Weighted clusters for the mixed-spin (1/2, 1) XXZ model on the two-sublattice NbO net, Δ = 1.5

Spins 1/2 (A sites) and 1 (B sites) sit on the infinite NbO net (a cubic net of square-planar sites). Its 3D cell has six sites (A1 to A3, B1 to B3), and B1(−1,0,0) is B1 shifted by (−1,0,0) cells. Each cell's twelve bonds are equivalent, with J = 1: A1–B1, A1–B1(−1,0,0), A1–B3, A1–B3(0,0,−1), A2–B1, A2–B1(0,1,0), A2–B2, A2–B2(0,0,−1), A3–B2, A3–B2(−1,0,0), A3–B3, A3–B3(0,1,0).
H = Σ J (SˣᵢSˣⱼ + SʸᵢSʸⱼ + Δ SᶻᵢSᶻⱼ) counts each bond once, with Δ = 1.5 and ħ = 1. Bound the ground-state energy per site, e.

Bounds are rounded outwards (lower ones down, upper ones up), and the levels in the term-by-term sum down; a tiny safety margin can shift even round values. Unless stated otherwise, gaps and percentages come from the printed numbers.

Let t be the mean of ⟨SˣSˣ + SʸSʸ⟩ over the bonds and z that of ⟨SᶻSᶻ⟩ over the bonds. Then e = 2t + 3z. One bond splits by its total Sᶻ, with levels −0.375 ± √0.640625, 0.75. Term by term, e ≥ −2 × 1.1754 = −2.3508.

Any state bounds e from above. These repeat a unit along the given cell vectors, perhaps with commuting or disjoint gates on top, so that interval arithmetic can evaluate them on the infinite lattice.
optimized unit | repeated by | e ≤
six unentangled spins | (1,0,0) (0,1,0) (0,0,1) | −1.5 + 10⁻⁶
six spins with 12 commuting gates exp(−iθSᶻSᶻ), one a bond, in local axes | (1,0,0) (0,1,0) (0,0,1) | −1.6267
one 12-site cluster | (1,1,0) (1,0,1) (0,1,1) | −1.5771
one 12-site cluster joined by four 3-site gates | (1,0,0) (0,1,0) (0,0,2) | −1.6206

For Anderson's cluster bound, spread one cell's total couplings, 12 for t and 18 for z, over the matching terms in a cluster, to make an operator W. Averaged over its symmetry copies, ⟨W⟩ = 6e in the ground state, so e ≥ λ/6 for its lowest eigenvalue λ. The weights can be tuned, and other terms added with weights that cancel over equivalent places, since neither changes that average. These are six of 39 clusters tried with tuned weights, each the best trade-off of bound and simplicity in its size range, except V, picked as a weaker contrast:
I, B1 with its four neighbours: B1, A1, A2, A1(1,0,0), A2(0,−1,0)
II, A1 with its four neighbours: A1, B1, B3, B1(−1,0,0), B3(0,0,−1)
III, A1 with its four neighbours and two further sites: A1, B1(−1,0,0), B1, B3, B3(0,0,−1), A2(−1,0,0), A2(−1,−1,0)
IV, A1 with its four neighbours and three further sites: A1, B1(−1,0,0), B1, B3, B3(0,0,−1), A1(−1,0,0), A2(−1,0,0), A2(−1,−1,0)
V, B1 with its four neighbours and four further sites: B1, A1, A2, A1(1,0,0), A2(0,−1,0), B1(1,0,0), B1(−1,0,0), B1(0,1,0), B1(0,−1,0)
VI, a bond with its six neighbours and three further sites: A1, B1, A1(1,0,0), B1(−1,0,0), A1(−1,0,0), A2, A2(0,−1,0), B3, B3(0,0,−1), A2(−1,0,0), A2(−1,−1,0)

The table has certified lower bounds on e, with the number of free weights in brackets. The gap is from a row's best bound to the best trial state's energy, relative to that energy's magnitude, 1.6267.
cluster | sites | bonds | equal weights | tuned weights | added one- and two-site terms | added three-site terms | gap | seconds
I | 5 | 4 | −1.8470 | none free | none free | none free | 14% | <0.1
II | 5 | 4 | −1.6784 | none free | none free | none free | 3.2% | 0.2
III | 7 | 6 | −1.7760 | −1.6598 (6) | −1.6578 (14) | −1.6578 (36) | 1.9% | 3
IV | 8 | 7 | −1.7478 | −1.6508 (8) | −1.6474 (20) | −1.6473 (46) | 1.3% | 7
V | 9 | 8 | −1.8133 | −1.7413 (2) | −1.7392 (3) | −1.7385 (5) | 6.9% | 2
VI | 11 | 10 | −1.7746 | −1.6439 (6) | −1.6394 (14) | not run | 0.78% | 6
On VI, tuned weights close 88% of the gap from −1.7746 and added one- and two-site terms 3.0%. The 8 sites of IV beat the 9 of V by 0.0912.

Number the sites of IV from 1 to 8. Each row's terms share its weight evenly.
for | terms | equal weight | mean in a ground state of that W | tuned weight
t | 1–2 | 12/7 | −0.133 | 1.63
t | 1–3 | 12/7 | −0.183 | 2.72
t | 1–4, 1–5 | 24/7 | −0.183 | 5.43
t | 2–6 | 12/7 | −0.354 | 0.74
t | 2–7, 2–8 | 24/7 | −0.354 | 1.48
z | 1–2 | 18/7 | −0.355 | 12.95
z | 1–3 | 18/7 | −0.446 | 1.6
z | 1–4, 1–5 | 36/7 | −0.446 | 3.31
z | 2–6 | 18/7 | −0.408 | 0.05
z | 2–7, 2–8 | 36/7 | −0.408 | 0.09
Equal weights let t be −0.354 on 2–7 but −0.133 on the equivalent 1–2. Tuning gives these two terms the weights 0.74 and 1.6, and both means become −0.164 in a mixture of the tuned W's lowest states. For total Sᶻ = 1, 2, 3, 4, 5, W's lowest levels are −9.6585, −9.9047, −9.9054, −9.7999, −9.5935, and no other sector goes below the least of them. With these rounded weights, interval Cholesky factorization proves W ≥ −9.9055, so e ≥ −1.6510. The table's −1.6508 comes from a separate certificate, with the weights tuned to seven decimals.

That optimum still tells apart operators that the lattice makes equivalent. Added terms equalize the sets (a) and (b) in turn, each the best of up to four tried, using three of the twelve further free weights.
set | added terms | mean just before its turn | weight
(a) | (Sᶻ₂)² | 0.953 | −1.96
(a) | (Sᶻ₃)² | 0.961 | 0.24
(a) | (Sᶻ₄)², (Sᶻ₅)² | 0.961 | 1.72
(b) | Sᶻ₂Sᶻ₄, Sᶻ₂Sᶻ₅ | 0.903 | −1.66
(b) | Sᶻ₃Sᶻ₄, Sᶻ₃Sᶻ₅ | 0.908 | 1.66
The ten earlier weights are now 2.85, 2, 4.72, 0.81, 1.62, 5.4, 5.61, 6.84, 0.05, 0.1. With this rounding, W ≥ −9.8900, so e ≥ −1.6484, a gain of 0.0026. With unrounded weights, the two steps bring 75% and 25% of the gain. The table's −1.6474 comes from a separate certificate, with all 20 free weights tuned to seven decimals.

The best lower bound is the table's entry for VI with added one- and two-site terms, whose certificate isn't printed. So −1.6394 ≤ e ≤ −1.6267, which is 0.1267 to 0.1394 below the unentangled state's −1.5. Quantum Monte Carlo on 1296 sites at temperature 1/20 gives an uncertified −1.6322 ± 0.0003, 57% of the way from the lower bound to the upper.
uncertified mean | optimum of cluster VI | best trial state | difference × coefficient in e
t | −0.1488 | −0.1208 | 0.0560
z | −0.4473 | −0.4617 | −0.0432
The last column adds up to 0.0128, which differs from cluster VI's gap of 0.0127 owing to rounding.

Retuning cluster IV, without added terms, at other values of Δ gives these bounds, beside its uncertified means:
Δ | e ≥ | t | z
0 | −1.1042 | −0.55 | −0.06
0.5 | −1.1699 | −0.55 | −0.07
1 | −1.2501 | −0.53 | −0.09
2 | −2.1085 | −0.11 | −0.47
2.5 | −2.5849 | −0.09 | −0.48
3.5 | −3.5594 | −0.06 | −0.49
Used as a trial state at another Δ, the original ground state has energy e + (2z)(Δ − 1.5), which can't be below that row's bound. Since e ≤ −1.6267, Δ = 2.5 gives z ≥ (−2.5849 + 1.6267)/2 ≥ −0.480 and Δ = 1 gives z ≤ (−1.2501 + 1.6267)/(−1) ≤ −0.376.